Zero-point energy of BaOH with the exact kinetic energy

In BaOH, let ρ₁ and ρ₂ be the vectors from the central O to Ba and H, in units of 2.2 and 0.957 Å, and θ the angle between them. Put uᵢ = 1/|ρᵢ|, zᵢ = 1 − uᵢ and d = cos θ + 1. With the commonest isotopes and the centre of mass removed, in cm⁻¹,

H = −0.02526∇₁² − 18.26∇₂² − (0.4666∇₁ + 1.073∇₂)² + V₁ + V₂ + (0.02526u₁² + 18.26u₂²)(161d − d²) + W,
V₁ = 269000z₁² − 617000z₁³ + 1×10⁸ z₁⁶,
V₂ = 195000z₂² − 36000z₂³ + 20000z₂⁶,
W = 9700z₁z₂.

The potential was fitted to B3LYP/def2-TZVPP gradients near equilibrium, except for the sixth powers, which were added to keep each Vᵢ above most of its quadratic term. The rounded numbers define H. Bound the lowest of its levels E₀ ≤ E₁ ≤ … with zero angular momentum. All claims are about this model, not about experiment.

Bounds, including any figure marked "at least", are rounded outwards (lower ones down, upper ones up), and the coefficients of inequalities in the safe direction. Gaps and percentages come from the printed bounds.

Three steps lead to a solvable operator below H. The term with the sum of gradients is the central O atom's kinetic energy, which is nonnegative and is dropped. By Sturm's theorem V₁ ≥ 215000z₁² and V₂ ≥ 174000z₂². And completing squares, 9700z₁z₂ ≥ −26500z₁² − 888z₂².

At zero angular momentum ψ depends only on the lengths ρᵢ and on c = cos θ, and on ρ₁ρ₂ψ each −∇ᵢ² acts as −∂²/∂ρᵢ² + uᵢ²L², with L² = −∂_c(1 − c²)∂_c. What is left therefore separates, since both bonds see the same angular operator L² + 161d − d². Its lowest levels λ are at least 17.43 and 52.25, as found in Legendre polynomials with the potential among high degrees replaced by its minimum.

Each bond is then a Kratzer problem k(−∂²/∂ρ² + λu²) + Dz², with levels D(1 − g/n²) for g = D/k and n = v + ½ + √(g + λ + ¼), v = 0, 1, …. For O–Ba, k = 0.02526 and D = 215000 − 26500 = 188500, so g ≈ 7462390 and the lowest has n − √g ≈ 0.503236 and an energy of at least 69.43. For O–H, k = 18.26 and D = 174000 − 888 = 173112, so g ≈ 9480.39 and the lowest has n − √g ≈ 0.590748 and an energy of at least 2081.64. Adding the two bonds' energies at the same λ, for quanta (v₁, v₂, angular), gives E₀ ≥ 2151.07 from (0, 0, 0), E₁ ≥ 2288.92 from (1, 0, 0), E₂ ≥ 2426.63 from (2, 0, 0) and E₃ ≥ 2564.18 from (3, 0, 0) (100 ms).

That bound on E₀ is 362 under the best upper bound below, or 14% of E₀. In the best trial state below (uncertified), the central atom's kinetic energy accounts for 180 of it, the lowered stretching curves for 126 and the cross terms for 16; the other 40 is gained by relaxing the state.

Temple's inequality needs a bound on E₁ above E₀ ≈ 2513.4, and 2288.92 is below it. Call the separable operator H₀. The levels of H₀ + t(H − H₀) rise with t, so a lower bound at one t holds at all larger t, and for H. If at some t a level's Ritz value is under the known bound on the next, Lehmann's method bounds that level and all lower ones from below. Starting from the separable state (5, 0, 0), with 520 functions (26 s):

t | known | Ritz value of the level beneath, at this t | new bounds
0.04 | E₆ ≥ 2838.83 | 2813.4 | E₅ ≥ 2813.3, E₄ ≥ 2794.1
0.1 | E₄ ≥ 2794.1 | 2770.5 | E₃ ≥ 2770.5
0.22 | E₃ ≥ 2770.5 | 2731.8 | E₂ ≥ 2731.8
0.52 | E₂ ≥ 2731.8 | 2703.8 | E₁ ≥ 2703.7

Now take ρ₁^1053.7 exp(−1052ρ₁) ρ₂^100.3 exp(−100ρ₂) (1 − cos θ)^16 times a polynomial in ρ₁, ρ₂ and cos θ. All integrals are rational multiples of its norm (3.4 s). The Ritz energy ε is an upper bound, and with E₁ ≥ 2703.7 and the variance σ², Temple's lower bound is ε − σ²/(2703.7 − ε), provided that the denominator is positive.

degree | functions | ε | σ² | Temple's bound | gap/E₀
0 | 1 | 2521 | 29770 | 2358 | 6.5%
2 | 10 | 2513.8 | 1465 | 2506.0 | 0.31%
4 | 35 | 2513.45 | 40.89 | 2513.23 | 0.0088%
6 | 84 | 2513.4431 | 0.4994 | 2513.4403 | 0.00011%
8 | 165 | 2513.44297 | 0.005331 | 2513.44294 | 1.2×10⁻⁶%
10 | 286 | 2513.44297 | 8.332×10⁻⁵ | 2513.44296 | 4.0×10⁻⁷%

So 2513.44296 ≤ E₀ ≤ 2513.44297 for BaOH. The harmonic frequencies of this H are 3890.4, 497.5, 348.7 and 348.7, and half their sum, 2542.65, is too high by at least 29. The best state has ⟨z₁⟩ = 0.00233, ⟨z₂⟩ = 0.0129 and ⟨d⟩ = 0.059, uncertified.

Gaps and ratios use the printed bounds unless stated. Intermediate decimals and uncertified values are each rounded from full precision, but the half sum and the gain from relaxing use the printed ones. The final lower bound is the row of degree 10.